Order of two Bloch levels at Γ in a base-centred orthorhombic lattice with space group Aem2

A particle in the infinite continuum has H = −∇² + V, with

V = 0.2 C₁ + 0.1 C₂ − 0.1 C₃ + 0.2 C₄
C₁ = cos x
C₂ = cos 2z
C₃ = sin 2z
C₄ = sin x sin y sin z

The coordinates are the phases bᵢ·r of the conventional cell's reciprocal basis, so ∇² = ∂x² + 1.5∂y² + 0.5∂z², with energies in units of ħ²b₁²/2m. Reciprocal vectors G = (h, j, l) have integer entries with j + l even, and |G|² = h² + 1.5j² + 0.5l².

At Bloch vector k = (0, 0, 0), sector A is even under (x, y, z) → (−x, y + π, z) and (x, −y + π, z). Sector B is even under (x, −y + π, z), and odd under (−x, y + π, z). Bound their lowest levels, E_A and E_B, and Δ = E_B − E_A.

Bounds and percentage ranges are rounded outwards (lower limits down, upper ones up). Percentages, and bounds on Δ for this V, come from the printed numbers.

Term by term V ≥ −(0.2×1 + 0.1×1 + 0.1×1 + 0.2×1) = −0.6, and subdividing the cell proves V ≥ v = −0.416.

Sector A has symmetrized waves of kinetic energy 0, 1, 2, …, of which nine are needed.

function | kinetic energy t | mean square
f₁ = 1 | 0 | 1
f₂ = cos x | 1 | 1/2
f₃ = cos 2z | 2 | 1/2
f₄ = sin 2z | 2 | 1/2
f₅ = sin x sin y sin z | 3 | 1/8
f₆ = cos x cos 2z | 3 | 1/4
f₇ = cos x sin 2z | 3 | 1/4
f₈ = cos 2x | 4 | 1/2
f₉ = sin 2x sin y sin z | 6 | 1/8

C₁f₁ = f₂
C₂f₁ = f₃
C₃f₁ = f₄
C₄f₁ = f₅
Vf₁ = 0.2 f₂ + 0.1 f₃ − 0.1 f₄ + 0.2 f₅
C₁f₂ = (1/2) f₁ + (1/2) f₈
C₂f₂ = f₆
C₃f₂ = f₇
C₄f₂ = (1/2) f₉
Vf₂ = 0.1 f₁ + 0.1 f₆ − 0.1 f₇ + 0.1 f₈ + 0.1 f₉

So f₁ has energy θ = 0, and squared couplings (after normalization) w₂ = 0.2²/2 = 0.02, w₃ = 0.1²/2 = 0.005, w₄ = 0.1²/2 = 0.005 and w₅ = 0.2²/8 = 0.005. Orthogonal to f₁ and f₂, H ≥ t + v ≥ 2 − 0.416 = 1.584. So E = −0.0278 is a lower bound if the Schur complement of H − E on f₁ and f₂ is nonnegative. Each other function lowers that by at most the product of its couplings over t + v − E, which leaves [[a, b], [b, c]], with
a = 0.0278 − 0.01/1.6118 − 0.005/2.6118 ≥ 0.01968
c = 0.5139 − 0.005/2.6118 − 0.005/3.6118 − 0.00125/5.6118 ≥ 0.51037
b = 0.1
As a > 0 and ac ≥ b², E_A ≥ −0.0278. From above, f₁ + u f₂ has energy (0.2 u + 0.5 u²)/(1 + 0.5 u²), and u = −0.2 gives E_A ≤ −0.0196.

Sector B starts at t = 1, 2, 2, …, of which twelve are needed.

function | t | mean square
g₁ = sin x | 1 | 1/2
g₂ = sin y sin z | 2 | 1/4
g₃ = sin y cos z | 2 | 1/4
g₄ = cos x sin y sin z | 3 | 1/8
g₅ = sin x sin 2z | 3 | 1/4
g₆ = sin x cos 2z | 3 | 1/4
g₇ = sin 2x | 4 | 1/2
g₈ = cos 2x sin y sin z | 6 | 1/8
g₉ = sin y sin 3z | 6 | 1/4
g₁₀ = sin y cos 3z | 6 | 1/4
g₁₁ = sin x cos 2y | 7 | 1/4
g₁₂ = sin x cos 2y cos 2z | 9 | 1/8

C₁g₁ = (1/2) g₇
C₂g₁ = g₆
C₃g₁ = g₅
C₄g₁ = (1/2) g₂ − (1/2) g₈
Vg₁ = 0.1 g₂ − 0.1 g₅ + 0.1 g₆ + 0.1 g₇ − 0.1 g₈
C₁g₂ = g₄
C₂g₂ = −(1/2) g₂ + (1/2) g₉
C₃g₂ = (1/2) g₃ − (1/2) g₁₀
C₄g₂ = (1/4) g₁ − (1/4) g₆ − (1/4) g₁₁ + (1/4) g₁₂
Vg₂ = 0.05 g₁ − 0.05 g₂ − 0.05 g₃ + 0.2 g₄ − 0.05 g₆ + 0.05 g₉ + 0.05 g₁₀ − 0.05 g₁₁ + 0.05 g₁₂

Here θ = 1, and w₂ = 0.1²/2 = 0.005, w₅ = 0.1²/2 = 0.005, w₆ = 0.1²/2 = 0.005, w₇ = 0.1² = 0.01 and w₈ = 0.1²/4 = 0.0025. Keeping g₁ and g₂, with E = 0.9837 below 2 − 0.416:
a = 0.0163 − 0.01/1.6003 − 0.01/2.6003 − 0.0025/4.6003 ≥ 0.00566
c = 0.48315 − 0.00125/0.6003 − 0.01125/1.6003 − 0.0025/4.6003 − 0.00125/5.6003 − 0.000625/7.6003 ≥ 0.47318
|b| = |0.05 + 0.0025/1.6003| ≤ 0.05157
As a > 0 and ac ≥ b², E_B ≥ 0.9837. From above, g₁ + u g₂ has energy (1 + 0.1 u + 0.975 u²)/(1 + 0.5 u²), and u = −0.1 gives E_B ≤ 0.9948.

So far 1.0033 ≤ Δ ≤ 1.0226, which already puts A lower. Now let P project on a sector's n functions of least kinetic energy, listed above or not. Ritz's upper bound ignores the rest. Schur's lower bound keeps the couplings to them, but lowers V to −0.416 among them. Aronszajn's lowers W = V + 0.416 ≥ 0 to WP(PWP)⁻¹PW, and also bounds the second level, which Temple's inequality needs.

sector | n | Ritz (upper) | Schur | Aronszajn | Temple | (upper − best lower)/splitting | time
A | 1 | 0.000 | −0.041 | −0.037 | −0.054 | 3.7% | 5 ms
A | 4 | −0.0244 | −0.0267 | −0.0267 | −0.0301 | 0.23% | 4 ms
A | 9 | −0.026372 | −0.026394 | −0.026393 | −0.026492 | 0.0021% | 4 ms
A | 21 | −0.02639174 | −0.02639192 | −0.02639192 | −0.02639343 | 1.8×10⁻⁵% | 5 ms
B | 1 | 1.000 | 0.981 | 0.981 | 0.952 | 1.9% | 5 ms
B | 3 | 0.995 | 0.983 | 0.984 | 0.969 | 1.1% | 4 ms
B | 7 | 0.9895 | 0.9850 | 0.9851 | 0.9757 | 0.43% | 4 ms
B | 17 | 0.9856097 | 0.9856040 | 0.9856040 | 0.9855611 | 0.00056% | 5 ms

Hence 1.01199574 ≤ Δ ≤ 1.01200162, and A is lower. Among all the levels at this k (uncertified), E_A is band 1 and E_B is band 2.

First-order perturbation theory gives Δ = 1. Second order gives 0 − 0.02/1 − 0.01/2 − 0.005/3 ≈ −0.02667 for A, which is provably too low, by about 0.027% of |Δ|. For B it gives 1 − 0.005/1 − 0.01/2 − 0.01/3 − 0.0025/5 ≈ 0.98617, which is provably too high, by 0.055% to 0.056% of |Δ|.

By Hellmann–Feynman, ⟨C⟩ is a level's slope in that term's amplitude. Every term has mean 0 in f₁ and g₁. The means in the converged states are uncertified, and the last column is proved.

term | mean in state A | in state B | Δ without the term
C₁ | −0.19 | −0.03 | [0.995, 0.996]
C₂ | −0.05 | −0.06 | [1.01, 1.02]
C₃ | 0.05 | 0.05 | [1.01, 1.02]
C₄ | −0.02 | −0.06 | [1.01, 1.02]